Partition function of an Ising spin glass on a 4×4 square grid

Spins σ = ±1 on sites a to p have H = −ΣJσσ′ over 24 bonds.
J = 1: ab, bf, cg, dh, ef, ei, fj, hl, ij, im, mn, no, op
J = −1: ae, bc, cd, fg, gh, gk, jk, jn, kl, ko, lp
Bound ln Z at kT = 2.

Bounds are rounded outwards (lower ones down, upper ones up), and the gaps between them come from the printed numbers.

As a trial state, keep only the tree ab, bc, bf, cd, cg, ei, fj, gh, hl, ij, im, jk, lp, no, op. Correlations multiply along it, with t = tanh(1/2) = 0.4621, so the other bonds' J⟨σσ⟩ are: ae via bfji, −t⁵; dh via cg, t³; ef via ij, t³; fg via bc, t³; gk via cbfj, −t⁵; jn via fbcghlpo, t⁹; kl via jfbcgh, t⁷; ko via jfbcghlp, −t⁹; mn via ijfbcghlpo, −t¹¹. Gibbs–Bogoliubov adds (3t³ − 2t⁵ + t⁷ − t¹¹)/T to 16 ln 2 + 15 ln cosh(1/2), so ln Z ≥ 13.021. Retuning the tree's correlations gives 13.078, with cg moving most, to 0.68.

If a random tree contains each bond with probability ρ, then H is the mean of tree models with couplings J/ρ, and convexity bounds ln Z from above. With the two trees
ab, ae, bc, cd, cg, ef, gh, gk, hl, ij, jk, jn, mn, no, op
ab, ae, bf, cg, dh, ei, fg, fj, gh, gk, im, jn, kl, ko, lp
equally likely, ln Z ≤ 16 ln 2 + 6 ln cosh(1/2) + 9 ln cosh(1) ≤ 15.716. Over all 100,352 spanning trees, ρ is the effective resistance: 61/112 on fg, fj, gk, jk; 127/224 on bf, cg, ef, gh, ij, jn, kl, ko; 75/112 on bc, ei, hl, no; 157/224 on ab, ae, cd, dh, im, lp, mn, op. That gives 15.483.

Any n sites can hold Σρ ≤ n − 1, and within that limit the best ρ evens out |J|/ρ. The densest part is the whole graph, with Σ|J| = 24 for 15 tree bonds. So ln Z ≤ 16 ln 2 + 15 ln cosh(4/5) ≤ 15.452, whatever the signs.

Splitting Z by the relative signs of some spins merges them into one, which feels the sum of their fields. Each line bounds one branch's ln Z with its own best ρ, after any constant ΣJσσ′/T among the merged spins.
f = k: field b + e − 2g − l − o; 15 ln 2 + ln cosh(1) + 5 ln cosh(4/5) + 8 ln cosh(3/4) ≤ 14.351
f = −k: field b + e + 2j + l + o; 15 ln 2 + ln cosh(1) + 5 ln cosh(4/5) + 8 ln cosh(3/4) ≤ 14.351
f = k = a: field 2b − 2g − l − o; 14 ln 2 + 3 ln cosh(1) + 3 ln cosh(5/6) + 2 ln cosh(3/4) + 3 ln cosh(2/3) + 2 ln cosh(1/2) ≤ 13.3242
f = k = −a: field 2e − 2g − l − o; 14 ln 2 + 2 ln cosh(1) + 10 ln cosh(3/4) + ln cosh(1/2) ≤ 13.2744
f = −k = a: field 2b + 2j + l + o; 14 ln 2 + 2 ln cosh(1) + 10 ln cosh(3/4) + ln cosh(1/2) ≤ 13.2744
f = −k = −a: field 2e + 2j + l + o; 14 ln 2 + 3 ln cosh(1) + 3 ln cosh(5/6) + 2 ln cosh(3/4) + 3 ln cosh(2/3) + 2 ln cosh(1/2) ≤ 13.3242
The table sums Z over these branches and those of further splits, giving each its own retuned tree for the lower bound. The spins are picked greedily for the upper bound, in an untimed search. Gaps are relative to ln Z − 16 ln 2, which by enumeration is 2.741.
spins merged | ln Z ≥ | ln Z ≤ | gap | time
fk | 13.244 | 15.045 | 66% | 0.2 s
fka | 13.437 | 14.686 | 46% | 0.2 s
fkap | 13.586 | 14.380 | 29% | 0.3 s
fkaph | 13.603 | 14.334 | 27% | 0.7 s
fkaphc | 13.703 | 14.160 | 17% | 1 s
fkaphcn | 13.719 | 14.098 | 14% | 2 s
fkaphcni | 13.830 | 13.831 | 0.036% | 0.4 s

Of nine rings of 4 bonds, abfe, fgkj, ghlk, ijnm, jkon and klpo are frustrated. Enumeration gives the levels −16 (×32), −14 (×128), −12 (×512), −10 (×1408), … and ln Z = 13.831. Bethe's choice ρ = 1 gives 13.973, which the bounds already show to be too high. At other temperatures, without branching, ln Z is bounded as follows.
T | tree ≥ | exact | reweighted ≤
8 | 11.20 | 11.28 | 11.39
4 | 11.56 | 11.82 | 12.26
1 | 19.08 | 20.15 | 25.30
1/2 | 34.77 | 35.54 | 48.72